Casimir bounds for Mn₁₀ as a 10-site fragment of the face-centred cubic lattice

Sites 1, 2, 4, 5 are Mn⁴⁺ (s = 3/2); sites 3, 6…10 are Mn³⁺ (s = 2). H = Σ J Sᵢ·Sⱼ over 13 bonds (model values, cm⁻¹):
J = 40 on 1–3, 2–6, 3–4, 4–8, 5–6, 5–9
J = 30 on 1–4, 2–5, 4–5
J = 4 on 3–8, 6–9, 7–8, 9–10
Bound E₀, the lowest of its 4,000,000 energies, by splitting H into solvable pieces.

Bounds, including those in the coupled state's steps, are rounded outwards (lower ones down, upper ones up). Gaps, the slack and its shares come from the printed numbers.

If H is a sum of pieces, E₀ is at least the sum of their lowest eigenvalues. S(A) sums the spins on the sites A, so S(A)² = Σ s(s+1) + 2Σ Sᵢ·Sⱼ. Two such spins of sizes a and b, coupled to c (written a ⊗ b → c), have S(A)·S(B) = [c(c+1) − a(a+1) − b(b+1)]/2. Images are under (1 2)(3 6)(4 5)(7 10)(8 9).

Minimizing each bond, E₀ ≥ −6×40×(3/2)×(2 + 1) − 3×30×(3/2)×(3/2 + 1) − 4×4×2×(2 + 1) = −1513.5. That would need S₄·S(1,3,5,8) = −2×3.75 − 2×4.5 = −16.5, below its minimum −12.

A star is a site with some of its neighbours. A linear program shares the couplings among stars:
  4 S₃·S(1,4,8) ≥ −4×2×(5 + 1) = −48; likewise S₆·S(2,5,9)
  15 S₄·S(3,5,8) ≥ −15×(3/2)×(11/2 + 1) = −146.25; likewise S₅·S(4,6,9)
  30 S₁·S(3,4) ≥ −30×(3/2)×(7/2 + 1) = −202.5; likewise S₂·S(5,6)
  21 S₄·S(3,8) ≥ −21×(3/2)×(4 + 1) = −157.5; likewise S₅·S(6,9)
  4 S₈·S(4,7) ≥ −4×2×(7/2 + 1) = −36; likewise S₉·S(5,10)
  6 S₁·S₃ ≥ −6×(3/2)×(2 + 1) = −27; likewise S₂·S₆
Pairs in several pieces get their full J: 30 + 6 + 4 = 40 on 1–3; 21 + 15 + 4 = 40 on 3–4, 4–8; 2×15 = 30 on 4–5 (and pairs equivalent by symmetry). So E₀ ≥ −2×48 − 2×146.25 − 2×202.5 − 2×157.5 − 2×36 − 2×27 = −1234.5. No weights do better: ⟨Sᵢ·Sⱼ⟩ = −4.5 on 1–3, 2–6; −2.25 on 1–4, 2–5, 4–5; −3.5 on 3–4, 5–6; −4 on 3–8, 4–8, 5–9, 6–9; −5 on 7–8, 9–10 obeys all such inequalities at this energy. But it makes S(3,4,8)² = 15.75 + 2×(−3.5 − 2×4) = −7.25, below its minimum 0.75.

Adding triangles:
  15 S(1,3,4)² ≥ 0; likewise S(2,5,6)²
  2 S(3,4,8)² ≥ 2×(1/2)×(3/2) = 1.5; likewise S(5,6,9)²
  6 S₄·S(3,8) ≥ −6×(3/2)×(4 + 1) = −45; likewise S₅·S(6,9)
  15 S₄·S(5,8) ≥ −15×(3/2)×(7/2 + 1) = −101.25; likewise S₅·S(4,9)
  4 S₈·S(4,7) ≥ −4×2×(7/2 + 1) = −36; likewise S₉·S(5,10)
  10 S₁·S₃ ≥ −10×(3/2)×(2 + 1) = −45; likewise S₂·S₆
  11 S₄·S₈ ≥ −11×(3/2)×(2 + 1) = −49.5; likewise S₅·S₉
Pairs in several pieces get their full J: 30 + 10 = 40 on 1–3; 30 + 6 + 4 = 40 on 3–4; 2×15 = 30 on 4–5; 15 + 11 + 6 + 2×4 = 40 on 4–8 (and pairs equivalent by symmetry). Subtract the squares' s(s+1) terms, 64×3.75 + 38×6 = 468. So E₀ ≥ 2×1.5 − 2×45 − 2×101.25 − 2×36 − 2×45 − 2×49.5 − 468 = −1018.5. Bicliques such as S(1,8)·S(3,4) gain nothing.

S(A)², S(B)² and S(A)·S(B) commute, so mixed pieces are solvable too, bonded or not:
  15 S₄·S(1,3,5,8) + 2.5 S(1,3,5,8)² is least at 3/2 ⊗ 4 → 5/2: 15×(−7.5) + 2.5×20 = −62.5 [2 images]
  11 S₄·S(1,3,8) + 2.5 S(1,3,8)² is least at 3/2 ⊗ 5/2 → 1: 11×(−5.25) + 2.5×8.75 = −35.875 [2 images]
  4 S₄·S(1,3) + 5.5 S(1,3)² is least at 3/2 ⊗ 1/2 → 1: 4×(−1.25) + 5.5×0.75 = −0.875 [2 images]
  −5 S₄·S(2,6) + 2.5 S(2,6)² is least at 3/2 ⊗ 3/2 → 3: −5×2.25 + 2.5×3.75 = −1.875 [2 images]
  10 S₄·S(3,8) + 2 S(3,8)² is least at 3/2 ⊗ 3 → 3/2: 10×(−6) + 2×12 = −36 [2 images]
  −10 S₈·S(1,3) + 7 S(1,3)² is least at 2 ⊗ 1/2 → 5/2: −10×1 + 7×0.75 = −4.75 [2 images]
  4 S₈·S(4,7) ≥ −4×2×(7/2 + 1) = −36; likewise S₉·S(5,10)
  −5 S₄·S₉ ≥ −5×(3/2)×2 = −15; likewise S₅·S₈
Pairs in several pieces get their full J: 14 + 11 + 3×5 = 40 on 1–3; 15 + 11 + 4 = 30 on 1–4; 5 − 5 = 0 on 1–5, 3–5, 4–9; 2×5 − 10 = 0 on 1–8; 15 + 11 + 10 + 4 = 40 on 3–4, 4–8; 2×5 + 4 − 10 = 4 on 3–8; 2×15 = 30 on 4–5 (and pairs equivalent by symmetry). Subtract the squares' s(s+1) terms, 45×3.75 + 58×6 = 516.75. So E₀ ≥ −2×62.5 − 2×35.875 − 2×0.875 − 2×1.875 − 2×36 − 2×4.75 − 2×36 − 2×15 − 516.75 = −902.5.

Any state's mean energy bounds E₀ from above. A collinear state with 2, 3, 5, 8, 10 down frustrates 1–4, 2–5, 3–8, 6–9 and gives −6×120 − 67.5 − 2×16 + 2×16 + 2×67.5 = −652.5. In a coupled state Sᵢ acts as gᵢS(A) (projection theorem), with g = 1 at first. Joining A to B adds the energy K times the product S(A)·S(B), where K = Σ J gᵢgⱼ over the bonds between them:
  Align S(4,7) to 7/2: g = 3/7 for s = 3/2 and 4/7 for s = 2.
  Align S(5,10) to 7/2: g = 3/7 for s = 3/2 and 4/7 for s = 2.
  S₁ with S₃, 3/2 ⊗ 2 → 1/2: product (0.75 − 3.75 − 6)/2 = −4.5, K = 40, energy −180; g scales by (3.75 − 4.5)/0.75 = −1 and 2.
  S₂ with S₆, 3/2 ⊗ 2 → 1/2: product (0.75 − 3.75 − 6)/2 = −4.5, K = 40, energy −180; g scales by (3.75 − 4.5)/0.75 = −1 and 2.
  S(1,3) with S₈, 1/2 ⊗ 2 → 5/2: product (8.75 − 0.75 − 6)/2 = 1, K = 4×2 = 8, energy 8; g scales by (0.75 + 1)/8.75 = 1/5 and 4/5.
  S(1,3,8) with S(4,7), 5/2 ⊗ 7/2 → 1: product (2 − 8.75 − 15.75)/2 = −11.25, K = 30×(−1/5)×(3/7) + 40×(2/5)×(3/7) + 40×(3/7)×(4/5) + 4×(4/7)×(4/5) = 694/35, energy −3123/14; g scales by (8.75 − 11.25)/2 = −5/4 and 9/4.
  S(1,3,4,7,8) with S₉, 1 ⊗ 2 → 3: product (12 − 2 − 6)/2 = 2, K = 0, energy 0; g scales by (2 + 2)/12 = 1/3 and 2/3.
  S(1,3,4,7,8,9) with S(2,6), 3 ⊗ 1/2 → 7/2: product (15.75 − 12 − 0.75)/2 = 1.5, K = 4×(2/3)×2 = 16/3, energy 8; g scales by (12 + 1.5)/15.75 = 6/7 and 1/7.
  S(1,2,3,4,6,7,8,9) with S(5,10), 7/2 ⊗ 7/2 → 0: product (0 − 15.75 − 15.75)/2 = −15.75, K = 30×(−1/7)×(3/7) + 30×(27/98)×(3/7) + 40×(2/7)×(3/7) + 40×(3/7)×(4/7) + 4×(4/7)×(4/7) = 6073/343, energy < −278.86.
So E₀ ≤ −2×180 + 2×8 − 3123/14 − 278.86 < −845.93, with S = 0.

method | certified E₀ | relative gap to −866.75
13 bonds | ≥ −1513.50 | 75%
+ 40 stars | ≥ −1234.50 | 42%
+ 4 triangles | ≥ −1018.50 | 18%
+ 2 bicliques | ≥ −1018.50 | 18%
16 pieces as above | ≥ −902.50 | 4.1%
best mixed pieces found (2 s) | ≥ −901.48 | 4.0%
SDP, ⟨O†O⟩ ≥ 0 for O linear in the spins (25 moments, <0.1 s) | ≥ −1048.05 | 21%
SDP, O quadratic (560 moments, 0.5 s) | ≥ −870.58 | 0.44%
collinear | ≤ −652.50 | 25%
coupled | ≤ −845.93 | 2.4%
matrix-product state (80 multiplets kept, S = 0, 2 s) | ≤ −866.75 | 0

Uncertified ⟨Sᵢ·Sⱼ⟩, averaged over images, in the matrix-product state (coupled state in brackets): −4.48 (−4.50) on 1–3, 1.34 (0.96) on 1–4, −2.44 (−1.93) on 3–4, 2.31 (2.00) on 3–8, −2.12 (−1.86) on 4–5, −3.91 (−3.86) on 4–8, −4.52 (−5.14) on 7–8. The last split's slack, −866.75 + 902.5 = 35.75, divides among its pieces by how far their means in that state (from unrounded correlations) exceed their minima:
piece | mean | minimum | share with images
10 S₄·S(3,8) + 2 S(3,8)² | −30.24 | −36 | 32%
15 S₄·S(1,3,5,8) + 2.5 S(1,3,5,8)² | −59.65 | −62.5 | 16%
11 S₄·S(1,3,8) + 2.5 S(1,3,8)² | −33.1 | −35.875 | 16%
4 S₈·S(4,7) | −33.7 | −36 | 13%
−5 S₄·S₉ | −12.7 | −15 | 13%
4 S₄·S(1,3) + 5.5 S(1,3)² | −0.01 | −0.875 | 5%
−5 S₄·S(2,6) + 2.5 S(2,6)² | −1.21 | −1.875 | 4%
−10 S₈·S(1,3) + 7 S(1,3)² | −4.39 | −4.75 | 2%
Rounding makes the shares total 101%.